Magnetization curves of an Ising model on the stacked triangular lattice, with J₁, J₂, J₃, J₃′ and J₄

The infinite stacked triangular lattice consists of the integer points (x, y, z), with metric R² = x² + xy + y² + 2z². Each site has a spin σ = ±1, and H = Σ J σᵢσⱼ, counting each pair once, with couplings labelled by symmetry class.

class | R² | example | pairs per site
1 | 1 | (0,0,0) to (1,0,0) | 3
2 | 2 | (0,0,0) to (0,0,1) | 1
3 | 3 | (0,0,0) to (1,0,1), Δz = ±1 | 6
3′ | 3 | (0,0,0) to (1,1,0), Δz = 0 | 3
4 | 4 | (0,0,0) to (2,0,0) | 3

Bound the least energy per site E₀ at each magnetization M from 0 to 1, for (J₁, J₂, J₃, J₃′, J₄) = (3, −1, 2, 2, 1), (6, 1, 2, 4, 2), (6, 1, 1, 2, 1), (3, 1, 1, 1, −1) and (5, −3, −2, 1, 5).

With spatial averages M = ⟨σ⟩ and C = ⟨σᵢσⱼ⟩, the energy per site is E = 3J₁C₁ + J₂C₂ + 6J₃C₃ + 3J₃′C₃′ + 3J₄C₄. An inequality that holds in every state of a small cluster can be averaged over all the cluster's symmetry images. That makes it a linear constraint on these moments in any configuration, periodic or not. Below, a, b, c, … are the values on a cluster's sites, in order, and brackets give the classes of their pairs. Coexisting domains of two structures attain the chord between their points (M, E). Kanamori's method proves a chord to be E₀ by writing E minus the chord as a sum of nonnegative terms.

For (3, −1, 2, 2, 1), E = 9C₁ − C₂ + 12C₃ + 6C₃′ + 3C₄. A search of periodic cells suggests these structures, with moments (M, C₁, C₂, C₃, C₃′, C₄):
I: σ = −1 only where y ≡ 0 mod 2 (2-site cell); (0, −1/3, 1, −1/3, −1/3, 1); E = −7
II: σ = −1 only where x − y ≡ 0, 2 mod 5 (5-site cell); (1/5, −1/3, 1, −1/3, 7/15, −1/15); E = −27/5
III: σ = −1 only at (0,0,0), (3,0,0), (1,1,0), (1,2,0), (3,2,0), (2,3,0), with periods (0,0,1), (4,0,0), (0,4,0) (16-site cell); (1/4, −1/4, 1, −1/4, 1/4, 0); E = −19/4
IV: σ = −1 only where x − y ≡ 0 mod 3 (3-site cell); (1/3, −1/3, 1, −1/3, 1, −1/3); E = −3
V: σ = −1 only at (0,0,0), with periods (0,0,1), (2,0,0), (0,2,0) (4-site cell); (1/2, 0, 1, 0, 0, 1); E = 2
VI: σ = −1 only where 2x − y ≡ 0 mod 7 (7-site cell); (5/7, 3/7, 1, 3/7, 3/7, 3/7); E = 83/7
VII: σ = +1 everywhere; (1, 1, 1, 1, 1, 1); E = 29

On the equilateral triangle a (0,0,0), b (1,0,0), c (0,1,0) [all pairs in class 1], ⟨(a+b+c)²⟩ = 3 + 6C₁ ≥ 1, as the sum is odd, so L₁ = 1 + 3C₁ ≥ 0.
On the 7-site cluster a (1,0,0), b (2,0,0), c (0,1,0), d (2,1,0), e (0,2,0), f (1,2,0), g (1,1,1) [ab, ac, bd, ce, df, ef in class 1; ag, bg, cg, dg, eg, fg in 3; ad, ae, bc, bf, cf, de in 3′; af, be, cd in 4], ⟨(a+b+c+d+e+f+2g−1)²⟩ = 11 − 16M + 12C₁ + 24C₃ + 12C₃′ + 6C₄ ≥ 1, so L₂ = 5 − 8M + 6C₁ + 12C₃ + 6C₃′ + 3C₄ ≥ 0.
Chord I–II is exact, as E − (8M − 7) = L₁ + L₂ + (1 − C₂) ≥ 0.
On the tetrahedron a (0,0,0), b (1,1,0), c (1,0,1), d (0,1,1) [cd in 1; ac, ad, bc, bd in 3; ab in 3′], ⟨(a+b+c+d−1)²⟩ = 5 − 8M + 2C₁ + 8C₃ + 2C₃′ ≥ 1, so L₃ = 2 − 4M + C₁ + 4C₃ + C₃′ ≥ 0.
On a (0,0,0), b (1,0,0), c (2,0,0), d (0,1,0), e (1,1,0), f (0,2,0) [ab, ad, bc, bd, be, ce, de, df, ef in 1; ae, bf, cd in 3′; ac, af, cf in 4], ⟨(a+b+c+d+e+f−1)²⟩ = 7 − 12M + 18C₁ + 6C₃′ + 6C₄ ≥ 1, so L₄ = 1 − 2M + 3C₁ + C₃′ + C₄ ≥ 0.
Chord II–III is exact, as E − (13M − 8) = (1/2)L₂ + (3/2)L₃ + (3/2)L₄ + (1 − C₂) ≥ 0.
On a (1,−1,0), b (0,0,0), c (2,0,0), d (0,1,0), e (1,1,0), f (1,0,1) [ab, bd, ce, de in 1; af, bf, cf, df, ef in 3; ac, ad, be, cd in 3′; ae, bc in 4], ⟨(a+b+c+d+e+2f−2)²⟩ = 13 − 28M + 8C₁ + 20C₃ + 8C₃′ + 4C₄ ≥ 1, so L₅ = 3 − 7M + 2C₁ + 5C₃ + 2C₃′ + C₄ ≥ 0.
On a (1,−1,0), b (0,0,0), c (1,0,0), d (2,0,0), e (0,1,0), f (1,1,0) [ab, ac, bc, be, cd, ce, cf, df, ef in 1; ad, ae, bf, de in 3′; af, bd in 4], ⟨(a+b+2c+d+e+f−2)²⟩ = 13 − 28M + 28C₁ + 8C₃′ + 4C₄ ≥ 1, so L₆ = 3 − 7M + 7C₁ + 2C₃′ + C₄ ≥ 0.
Chord III–IV is exact, as E − (21M − 10) = (12/5)L₅ + (3/5)L₆ + (1 − C₂) ≥ 0.
On a (0,0,0), b (2,0,0), c (0,1,0), d (1,1,0), e (1,0,1) [ac, bd, cd in 1; ae, be, ce, de in 3; ad, bc in 3′; ab in 4], ⟨(a+b+c+d+e−2)²⟩ = 9 − 20M + 6C₁ + 8C₃ + 4C₃′ + 2C₄ ≥ 1, so L₇ = 4 − 10M + 3C₁ + 4C₃ + 2C₃′ + C₄ ≥ 0.
Chord IV–V is exact, as E − (30M − 13) = 3L₇ + (1 − C₂) ≥ 0.
On (0,0,0), (1,0,1) [in class 3], L₈ = ⟨(1−a)(1−b)⟩ = 1 − 2M + C₃ ≥ 0.
On (0,0,0), (1,0,0) [in class 1], L₉ = ⟨(1−a)(1−b)⟩ = 1 − 2M + C₁ ≥ 0.
On the sites of L₂, ⟨(a+b+c+d+e+f+g−4)²⟩ = 23 − 56M + 12C₁ + 12C₃ + 12C₃′ + 6C₄ ≥ 1, so L₁₀ = 11 − 28M + 6C₁ + 6C₃ + 6C₃′ + 3C₄ ≥ 0.
Chord V–VI is exact, as E − (46M − 21) = 6L₈ + 3L₉ + L₁₀ + (1 − C₂) ≥ 0.
On (0,0,0), (2,0,0) [in class 4], L₁₁ = ⟨(1−a)(1−b)⟩ = 1 − 2M + C₄ ≥ 0.
On (0,0,0), (1,1,0) [in class 3′], L₁₂ = ⟨(1−a)(1−b)⟩ = 1 − 2M + C₃′ ≥ 0.
Chord VI–VII is exact, as E − (60M − 31) = 12L₈ + 9L₉ + 3L₁₁ + 6L₁₂ + (1 − C₂) ≥ 0.

So in a field, with energy E − hM, M = 0 for 0 < h < 8, M = 1/5 for 8 < h < 13, M = 1/4 for 13 < h < 21, M = 1/3 for 21 < h < 30, M = 1/2 for 30 < h < 46, M = 5/7 for 46 < h < 60 and M = 1 for h > 60. A linear program at fixed M also bounds E₀, starting from the range that the one-site moment leaves each term alone (Fréchet's inequalities). The table gives its bound at the M of I, II, III, IV, V and VI as larger clusters are admitted, and the worst gap there, relative to the 7 by which I beats a random arrangement with the same M, which has E = 0.

M | 0 | 1/5 | 1/4 | 1/3 | 1/2 | 5/7 | gap
each term alone (Fréchet) | −31 | −19 | −16 | −11 | −1 | 83/7 | 343%
plus L on ≤ 3 sites | −25 | −83/5 | −29/2 | −11 | −1 | 83/7 | 257%
plus L on ≤ 4 sites | −15 | −51/5 | −9 | −7 | −1 | 83/7 | 114%
plus L on ≤ 5 sites | −13 | −7 | −11/2 | −3 | 2 | 83/7 | 86%
plus L on ≤ 6 sites | −29/3 | −29/5 | −19/4 | −3 | 2 | 83/7 | 38%
plus L on ≤ 7 sites | −7 | −27/5 | −19/4 | −3 | 2 | 83/7 | 0

For (6, 1, 2, 4, 2), E = 18C₁ + C₂ + 12C₃ + 12C₃′ + 6C₄. The candidates are:
I: M = 0, E = −7
VIII: σ = −1 only where 2x − y ≡ 0, 1, 5 mod 7 (7-site cell); (1/7, −1/7, 1, −1/7, −1/7, −1/7); E = −41/7
IX: σ = −1 only where 3x + y + 4z ≡ 0, 1, 6 mod 8 (8-site cell); (1/4, 0, −1/2, 0, −1/6, −1/6); E = −7/2
X: σ = −1 only where 2x − y ≡ 0, 2 mod 7 (7-site cell); (3/7, 1/21, 1, 1/21, 1/21, 1/21); E = 23/7
V: M = 1/2, E = 7
VI: M = 5/7, E = 151/7
XI: σ = −1 only where 3x + y + 4z ≡ 0 mod 8 (8-site cell); (3/4, 1/2, 1/2, 1/2, 1/2, 1/2); E = 49/2
VII: M = 1, E = 49

On the sites of L₂, ⟨(a+b+c+d+e+f+g)²⟩ = 7 + 12C₁ + 12C₃ + 12C₃′ + 6C₄ ≥ 1, so L₁₃ = 1 + 2C₁ + 2C₃ + 2C₃′ + C₄ ≥ 0.
On a (0,−1,0), b (1,−1,0), c (−1,0,0), d (0,0,0), e (1,0,0), f (−1,1,0), g (0,1,0), k (0,0,1) [ab, ac, ad, bd, be, cd, cf, de, df, dg, eg, fg in 1; dk in 2; ak, bk, ck, ek, fk, gk in 3; ae, af, bc, bg, cg, ef in 3′; ag, bf, ce in 4], ⟨(a+b+c+d+e+f+g+k−1)²⟩ = 9 − 16M + 24C₁ + 2C₂ + 12C₃ + 12C₃′ + 6C₄ ≥ 1, so L₁₄ = 4 − 8M + 12C₁ + C₂ + 6C₃ + 6C₃′ + 3C₄ ≥ 0.
Chord I–VIII is exact, as E − (8M − 7) = 3L₁₃ + L₁₄ ≥ 0.
On the sites of L₂, ⟨(a+b+c+d+e+f+g−2)²⟩ = 11 − 28M + 12C₁ + 12C₃ + 12C₃′ + 6C₄ ≥ 1, so L₁₅ = 5 − 14M + 6C₁ + 6C₃ + 6C₃′ + 3C₄ ≥ 0.
Chord VIII–IX is exact, as E − (22M − 9) = L₁₄ + L₁₅ ≥ 0.
On the sites of L₁₄, ⟨(a+b+c+d+e+f+g+k−3)²⟩ = 17 − 48M + 24C₁ + 2C₂ + 12C₃ + 12C₃′ + 6C₄ ≥ 1, so L₁₆ = 8 − 24M + 12C₁ + C₂ + 6C₃ + 6C₃′ + 3C₄ ≥ 0.
Chord IX–X is exact, as E − (38M − 13) = L₁₅ + L₁₆ ≥ 0.
Chord X–V is exact, as E − (52M − 19) = L₁₀ + L₁₆ ≥ 0.
On the sites of L₁₄, ⟨(a+b+c+d+e+f+g+k−5)²⟩ = 33 − 80M + 24C₁ + 2C₂ + 12C₃ + 12C₃′ + 6C₄ ≥ 1, so L₁₇ = 16 − 40M + 12C₁ + C₂ + 6C₃ + 6C₃′ + 3C₄ ≥ 0.
Chord V–VI is exact, as E − (68M − 27) = L₁₀ + L₁₇ ≥ 0.
Chord VI–XI is exact, as E − (82M − 37) = 6L₈ + 6L₉ + 3L₁₁ + 6L₁₂ + L₁₇ ≥ 0.
On (0,0,0), (0,0,1) [in class 2], L₁₈ = ⟨(1−a)(1−b)⟩ = 1 − 2M + C₂ ≥ 0.
Chord XI–VII is exact, as E − (98M − 49) = 12L₈ + 18L₉ + 6L₁₁ + 12L₁₂ + L₁₈ ≥ 0.
So M = 0 for 0 < h < 8, M = 1/7 for 8 < h < 22, M = 1/4 for 22 < h < 38, M = 3/7 for 38 < h < 52, M = 1/2 for 52 < h < 68, M = 5/7 for 68 < h < 82, M = 3/4 for 82 < h < 98 and M = 1 for h > 98. At M = 0 the linear program's bound, with Fréchet's inequalities always kept, drops from −7 to −9 without L₁₃ and −9 without L₁₄. No other single L matters there.

For (6, 1, 1, 2, 1), E = 18C₁ + C₂ + 6C₃ + 6C₃′ + 3C₄. The candidates are:
I: M = 0, E = −6
II: M = 1/5, E = −22/5
IV: M = 1/3, E = −2
V: M = 1/2, E = 4
XI: M = 3/4, E = 17
VII: M = 1, E = 34

Chord I–II is exact, as E − (8M − 6) = 2L₁ + L₁₄ ≥ 0.
On the sites of L₁₄, ⟨(a+b+c+2d+e+f+g+k−2)²⟩ = 15 − 36M + 36C₁ + 4C₂ + 12C₃ + 12C₃′ + 6C₄ ≥ 1, so L₁₉ = 7 − 18M + 18C₁ + 2C₂ + 6C₃ + 6C₃′ + 3C₄ ≥ 0.
Chord II–IV is exact, as E − (18M − 8) = L₁₉ + (1 − C₂) ≥ 0.
Chord IV–V is exact, as E − (36M − 14) = 6L₉ + L₁₆ ≥ 0.
Chord V–XI is exact, as E − (52M − 22) = 6L₉ + L₁₇ ≥ 0.
Chord XI–VII is exact, as E − (68M − 34) = 6L₈ + 18L₉ + 3L₁₁ + 6L₁₂ + L₁₈ ≥ 0.
So M = 0 for 0 < h < 8, M = 1/5 for 8 < h < 18, M = 1/3 for 18 < h < 36, M = 1/2 for 36 < h < 52, M = 3/4 for 52 < h < 68 and M = 1 for h > 68. At M = 0 the linear program's bound drops from −6 to −8 without L₁ and −7 without L₁₄. No other single L matters there.

For (3, 1, 1, 1, −1), E = 9C₁ + C₂ + 6C₃ + 3C₃′ − 3C₄. The candidates are:
I: M = 0, E = −8
XII: σ = −1 only at (0,0,0), (1,1,0), (0,0,1), with periods (2,0,0), (0,2,0), (0,0,2) (8-site cell); (1/4, −1/6, 1/2, −1/6, −1/6, 1); E = −11/2
V: M = 1/2, E = −2
XIII: σ = −1 only at (0,0,0), with periods (2,0,0), (0,2,0), (0,0,2) (8-site cell); (3/4, 1/2, 1/2, 1/2, 1/2, 1); E = 13/2
VII: M = 1, E = 16

On (0,0,0), (2,0,0), (0,1,0) [ac in 1; bc in 3′; ab in 4], (a−b+c)² ≥ 1 gives L₂₀ = 1 + C₁ − C₃′ − C₄ ≥ 0.
On the centred triangle a (1,−1,0), b (−1,0,0), c (0,0,0), d (0,1,0) [ac, bc, cd in 1; ab, ad, bd in 3′], ⟨(a+b+c+d−1)²⟩ = 5 − 8M + 6C₁ + 6C₃′ ≥ 1, so L₂₁ = 2 − 4M + 3C₁ + 3C₃′ ≥ 0.
On a (0,0,0), b (1,0,0), c (2,0,0), d (0,1,0), e (1,1,0), f (1,−1,1), g (0,0,1), k (1,0,1), l (0,1,1) [ab, ad, bc, bd, be, ce, de, fg, fk, gk, gl, kl in 1; ag, bk, dl in 2; af, ak, al, bf, bg, bl, ck, dg, dk, ek, el in 3; ae, cd, fl in 3′; ac in 4; cf, cl, df, eg in a further class 5, with R² = 5; cg, ef in a further class 6, with R² = 6], ⟨(2a+b−c+d+e+f+g+k+l−1)²⟩ = 13 − 16M + 20C₁ + 8C₂ + 24C₃ + 4C₃′ − 4C₄ ≥ 1, so L₂₂ = 3 − 4M + 5C₁ + 2C₂ + 6C₃ + C₃′ − C₄ ≥ 0.
Chord I–XII is exact, as E − (10M − 8) = (3/4)L₃ + 2L₂₀ + (5/4)L₂₁ + (1/2)L₂₂ + (1/2)(1 − C₄) ≥ 0.
On the sites of L₂₂, ⟨(2a+b−c+d+e+f+g+k+l−3)²⟩ = 21 − 48M + 20C₁ + 8C₂ + 24C₃ + 4C₃′ − 4C₄ ≥ 1, so L₂₃ = 5 − 12M + 5C₁ + 2C₂ + 6C₃ + C₃′ − C₄ ≥ 0.
Chord XII–V is exact, as E − (14M − 9) = (3/4)L₃ + 2L₂₀ + (5/4)L₂₁ + (1/2)L₂₃ + (1/2)(1 − C₄) ≥ 0.
On the sites of L₂₂, ⟨(2a+b−c+d+e+f+g+k+l−5)²⟩ = 37 − 80M + 20C₁ + 8C₂ + 24C₃ + 4C₃′ − 4C₄ ≥ 1, so L₂₄ = 9 − 20M + 5C₁ + 2C₂ + 6C₃ + C₃′ − C₄ ≥ 0.
Chord V–XIII is exact, as E − (34M − 19) = 3L₈ + (13/2)L₉ + (5/2)L₁₂ + (1/2)L₂₄ + (5/2)(1 − C₄) ≥ 0.
Chord XIII–VII is exact, as E − (38M − 22) = 6L₈ + 9L₉ + 3L₁₂ + L₁₈ + 3(1 − C₄) ≥ 0.
So M = 0 for 0 < h < 10, M = 1/4 for 10 < h < 14, M = 1/2 for 14 < h < 34, M = 3/4 for 34 < h < 38 and M = 1 for h > 38. At M = 0 the linear program's bound drops from −8 to −76/9 without L₂₂. No other single L matters there.

For (5, −3, −2, 1, 5), E = 15C₁ − 3C₂ − 12C₃ + 3C₃′ + 15C₄. The candidates are:
XIV: σ = −1 only at (0,0,0), (2,0,0), (0,1,0), (0,0,1), (1,0,1), (0,2,1), with periods (1,1,0), (0,0,2), (3,−3,0) (12-site cell); (0, −1/3, −1/3, 1/3, 5/9, −1/3); E = −34/3
XV: σ = −1 only at (0,0,0), (2,0,0), (0,1,0), (1,2,0), (0,0,1), (1,0,1), (2,1,1), (0,2,1), with periods (0,0,2), (3,0,0), (0,3,0) (18-site cell); (1/9, −1/3, −1/3, 1/3, 5/9, −1/3); E = −34/3
XVI: σ = −1 only where x − y − z ≡ 0 mod 3 (3-site cell); (1/3, −1/3, −1/3, 1/3, 1, −1/3); E = −10
VII: M = 1, E = 18

On (0,0,0), (2,0,0), (1,0,1) [ac, bc in 3; ab in 4], (a+b−c)² ≥ 1 gives L₂₅ = 1 − 2C₃ + C₄ ≥ 0.
On (0,0,0), (2,0,0), (0,2,0) [all pairs in class 4], (a+b+c)² ≥ 1 gives L₂₆ = 1 + 3C₄ ≥ 0.
On a (0,0,0), b (1,0,0), c (0,1,0), d (0,0,1), e (1,0,1) [ab, ac, bc, de in 1; ad, be in 2; ae, bd, cd, ce in 3], ⟨(a+b+c−d−e)²⟩ = 5 + 8C₁ − 4C₂ − 8C₃ ≥ 1, so L₂₇ = 1 + 2C₁ − C₂ − 2C₃ ≥ 0.
On the sites of L₁₄, ⟨(a+b+c+d+e+f+g−2k)²⟩ = 11 + 24C₁ − 4C₂ − 24C₃ + 12C₃′ + 6C₄ ≥ 1, so L₂₈ = 5 + 12C₁ − 2C₂ − 12C₃ + 6C₃′ + 3C₄ ≥ 0.
Chord XIV–XV is exact, as E + 34/3 = (5/3)L₁ + L₂₅ + (25/6)L₂₆ + 2L₂₇ + (1/2)L₂₈ ≥ 0.
Chord XV–XVI is exact, as E − (6M − 12) = 3L₄ + 3L₂₅ + 3L₂₆ + 3L₂₇ ≥ 0.
On a (0,0,0), b (1,0,0), c (2,0,0), d (0,1,0), e (1,1,0), f (0,2,0), g (1,0,1), k (0,1,1), l (1,1,1), add these lines, whose means follow the arrows:
  g + k + l − 2(b + d + e) − 3(a + c + f) → −12M
  ab + ad + bc + bd + be + ce + de + df + ef + gk + gl + kl → 12C₁
  −(bg + dk + el) → −3C₂
  −(ag + ak + bk + bl + cg + cl + dg + dl + eg + ek + fk + fl) → −12C₃
  ae + bf + cd → 3C₃′
  ac + af + cf → 3C₄
Over 2⁹ states the least sum is −9, so L₂₉ = 3 − 4M + 4C₁ − C₂ − 4C₃ + C₃′ + C₄ ≥ 0.
Chord XVI–VII is exact, as E − (42M − 24) = 3L₉ + 12L₁₁ + 3L₂₉ ≥ 0.
So M = 1/9 for 0 < h < 6, M = 1/3 for 6 < h < 42 and M = 1 for h > 42.

The searches whose results were kept took 0.6 s, with candidate clusters and inequalities already listed.